H₄³⁺ as an irregular planar cluster: a lower bound from the local energy of a combination of Slater functions

An electron moves around these fixed nuclei, with positions (x, y, z) in bohr:
  1: charge 1 at (−1.4, 0.2, 0)
  2: charge 1 at (−0.4, −0.6, 0)
  3: charge 1 at (0.6, 0.9, 0)
  4: charge 1 at (1.2, −0.4, 0)
E is the ground-state energy. In atomic units, without the constant repulsion between the nuclei, H = −∇²/2 + V, where V is the sum over the nuclei of −(charge)/(distance from the nucleus). Write Δ for ∇².
A variational calculation with many Gaussians gives E ≈ −2.5514 (computed). The task is to prove a lower bound without a basis set.

Terms that are alike share a coefficient, and are written as sums:
  Σ is over all the nuclei
  Σ_K is over the pair (1, 2), 1.3 apart
  Σ_M is over the pair (2, 4), 1.6 apart
  Σ_N is over the pair (2, 3), 1.8 apart
  Σ_O is over the pair (1, 3), 2.1 apart
  Σ_T is over the triple (2, 3, 4)
Inside a sum, a, b and d are the electron's distances from the first, second and third nucleus. So |∇a| = 1 and Δa = 2/a, and c = ∇a·∇b is the cosine of the angle between the directions to the two nuclei. Also r² = x² + y² + z².

For a positive function P, which may have cusps but no kink across a surface, the local energy of φ = P is
  W = Hφ/φ = V − ΔP/(2P).
For any state ψ, integration by parts gives ⟨ψ|H − W|ψ⟩ = ∫|∇ψ − ψ∇φ/φ|²/2 ≥ 0, so E ≥ inf W (Barta's inequality). If P is a linear combination of fixed functions, W ≥ a given bound is one linear constraint on the coefficients for each point, so the best bound comes from linear programs, and needs no integrals. Only a few constraints are active. Adding a multiple of f to P changes W at the rate ((V − W)f − Δf/2)/P. The sum of these rates, weighted by the active constraints' Lagrange multipliers, is the rate at which the best bound starts to change, so it gives the coefficient's sign. The exception is an f that outgrows P far away, as a negative coefficient would then make P negative. Limits are for ε → 0⁺. Where W diverges, the constraint is that its leading coefficient is not negative, and the rates are those of that coefficient. The rates use the printed coefficients. Multipliers and optimized values are only computed. The multipliers add up to 1, apart from those where W diverges, and negligible ones are left out. “Proved” means that P > 0 and W ≥ the bound were verified for all configurations by interval arithmetic on boxes, with 1/r as a coordinate far away, and with each pole bounded through its coefficient. Proved bounds are rounded down, and the gaps and their percentages come from the bounds and E as printed.

Far away, W tends to −k²/2 if P falls off as exp(−kr), so the bound can only approach E if k ≤ √(−2E) ≈ 2.26. Start with equal orbitals on all the nuclei, P = Σ(exp(−2a)). At a nucleus, W has a pole with coefficient 2/P minus the charge. For one nucleus of each kind:
  nucleus 1: P ≈ 1.096, coefficient 0.825
  nucleus 2: P ≈ 1.144, coefficient 0.748
  nucleus 3: P ≈ 1.099, coefficient 0.820
  nucleus 4: P ≈ 1.102, coefficient 0.815
No pole is negative, and E ≥ −3.71 is proved, which leaves a gap of 1.2 to the computed E. W is lowest at (0.2, 0, 0), 0.85 from nucleus 2, which is constraint (1).

Each new term comes from a scan of simple ones, with exponents and constants sized from the variational calculation. Every candidate in turn is added, with all the coefficients roughly optimized, and is set aside if that fails or makes them very large. One of the rest is picked by how close its bound comes to the computed E, with a penalty for a long formula. The other candidates shown are sampled afterwards, favouring those that gain, but leaving out any that beat it or nearly tie. Pairs of the candidates shown are tried too, though some may be skipped. A pair is kept only if it looks clearly better than those tried that include the term picked and have no tiny coefficient. These tries are reported only when they are adopted.

Round 1. About 180 candidates are tried for a term βf, including these:
  f = Σ_M(ab exp(−a − b)), Δf = Σ_M((2a/b + 2b/a − 4a − 4b + 2c + 2ab − 2ac − 2bc + 2abc) exp(−a − b)). It outgrows P far away, so β ≥ 0.
  f = Σ_K(exp(−1.5a − 1.5b)), Δf = Σ_K((−3/a − 3/b + 4.5 + 4.5c) exp(−1.5a − 1.5b)).
  f = Σ_M(exp(−a − b)/(a + b)), Δf = Σ_M((−2/(a(a + b)) − 2/(b(a + b)) + 2(1 + c)/(a + b) − 2/(a(a + b)²) − 2/(b(a + b)²) + 4(1 + c)/(a + b)² + 4(1 + c)/(a + b)³) exp(−a − b)).
  f = Σ_N(exp(−a − 2b)), Δf = Σ_N((−2/a − 4/b + 5 + 4c) exp(−a − 2b)).
  f = Σ_O((b − a) exp(−2b)), Δf = Σ_O((−2/a + 2/b − 8 + 4a/b − 4a + 4b + 4c) exp(−2b)).
  f = Σ_O(exp(−0.4a − 1.6b)), Δf = Σ_O((−0.8/a − 3.2/b + 0.16(17 + 8c)) exp(−0.4a − 1.6b)).
  f = exp(−3√(3 + r²)), Δf = (9r²/(3 + r²) + 3r²/((3 + r²)√(3 + r²)) − 9/√(3 + r²)) exp(−3√(3 + r²)).
With all the coefficients optimized again:
  f | rate at (1) | best β | bound
  Σ_M(ab exp(−a − b)) | 0.25 | 1.5 | −3.46
  Σ_K(exp(−1.5a − 1.5b)) | −0.051 | −0.47 | −3.68
  Σ_M(exp(−a − b)/(a + b)) | 0.25 | 0.72 | −3.65
  Σ_N(exp(−a − 2b)) | 0.32 | 4.6 | −3.37
  Σ_O((b − a) exp(−2b)) | 0.64 | 0.29 | −3.53
  Σ_O(exp(−0.4a − 1.6b)) | 0.15 | 2.6 | −3.59
  exp(−3√(3 + r²)) | 0.028 | 110 | −3.11
Keep exp(−3√(3 + r²)), so that P = Σ(exp(−2a)) + β exp(−3√(3 + r²)).
With β = 100, E ≥ −3.11 is proved, which leaves a gap of 0.56.
At the optimum, the active constraint is:
  (1) (−0.95, −0.23, 0), 0.62 from nucleus 1: multiplier 1

Round 2. About 180 candidates are tried for a term γf, including these:
  f = Σ_N((a² − b²) exp(−6a)), Δf = Σ_N((−36a + 12b²/a + 36a² − 36b² + 24bc) exp(−6a)).
  f = Σ_M(exp(−2a)/(1 + b)), Δf = Σ_M((−4/(a(1 + b)) + 4/(1 + b) − 2/(b(1 + b)²) + 4c/(1 + b)² + 2/(1 + b)³) exp(−2a)).
  f = Σ_T((a + b + d) exp(−0.67a − 0.67b − 0.67d)).
  f = Σ_N(exp(−1.6a − 0.4b)), Δf = Σ_N((−3.2/a − 0.8/b + 0.16(17 + 8c)) exp(−1.6a − 0.4b)).
  f = Σ_N((a² − b²) exp(−3a)), Δf = Σ_N((−18a + 6b²/a + 9a² − 9b² + 12bc) exp(−3a)).
  f = x² exp(−2√(1 + r²))/(1 + r²), Δf = (2/(1 + r²) − 14x²/((1 + r²)√(1 + r²)) − 14x²/(1 + r²)² + 4r²x²/(1 + r²)² + 10r²x²/((1 + r²)²√(1 + r²)) + 8r²x²/(1 + r²)³) exp(−2√(1 + r²)).
With all the coefficients optimized again:
  f | rate at (1) | best γ | bound
  Σ_N((a² − b²) exp(−6a)) | 0.72 | 0.028 | −3.09
  Σ_M(exp(−2a)/(1 + b)) | −0.048 | −0.84 | −3.07
  Σ_T((a + b + d) exp(−0.67a − 0.67b − 0.67d)) | −0.10 | no gain (meaning under about 1% of what is left to gain)
  Σ_N(exp(−1.6a − 0.4b)) | 0.0096 | no gain
  Σ_N((a² − b²) exp(−3a)) | 0.52 | 0.063 | −3.08
  x² exp(−2√(1 + r²))/(1 + r²) | 0.092 | 1.6 | −2.95
Keep x² exp(−2√(1 + r²))/(1 + r²), so that P = Σ(exp(−2a)) + β exp(−3√(3 + r²)) + γx² exp(−2√(1 + r²))/(1 + r²).
With γ = 1.6 and β = 60, E ≥ −2.96 is proved, which leaves a gap of 0.41.

Round 3. So far k = 2. Try other values in P = Σ(exp(−ka)) + β exp(−3√(3 + r²)) + γx² exp(−k√(1 + r²))/(1 + r²), optimizing the coefficients for each:
  k = 1.6: −2.984
  k = 1.8: −2.885
  k = 1.9: −2.881
  k = 2: −2.951
  k = 2.1: −3.050
  k = 2.2: −3.167
Keep k = 1.9, so that P = Σ(exp(−1.9a)) + β exp(−3√(3 + r²)) + γx² exp(−1.9√(1 + r²))/(1 + r²).
With γ = 2.3 and β = 90, E ≥ −2.89 is proved, which leaves a gap of 0.34.

So far, P = Σ(exp(−1.9a)) + 90 exp(−3√(3 + r²)) + 2.3x² exp(−1.9√(1 + r²))/(1 + r²)
gives E ≥ −2.89. The gap is 13% of the binding energy, −E.

The search went further. Those steps are left out, as each gained little or was not proved, but they did lead to a better bound. The best one proved is E ≥ −2.87, which leaves a gap of 0.32, and comes from
  P = Σ(exp(−1.9a)) + 72 exp(−3√(3 + r²)) + 2.2x² exp(−1.9√(1 + r²))/(1 + r²) + 0.06 Σ_N((a² − b²) exp(−3a)).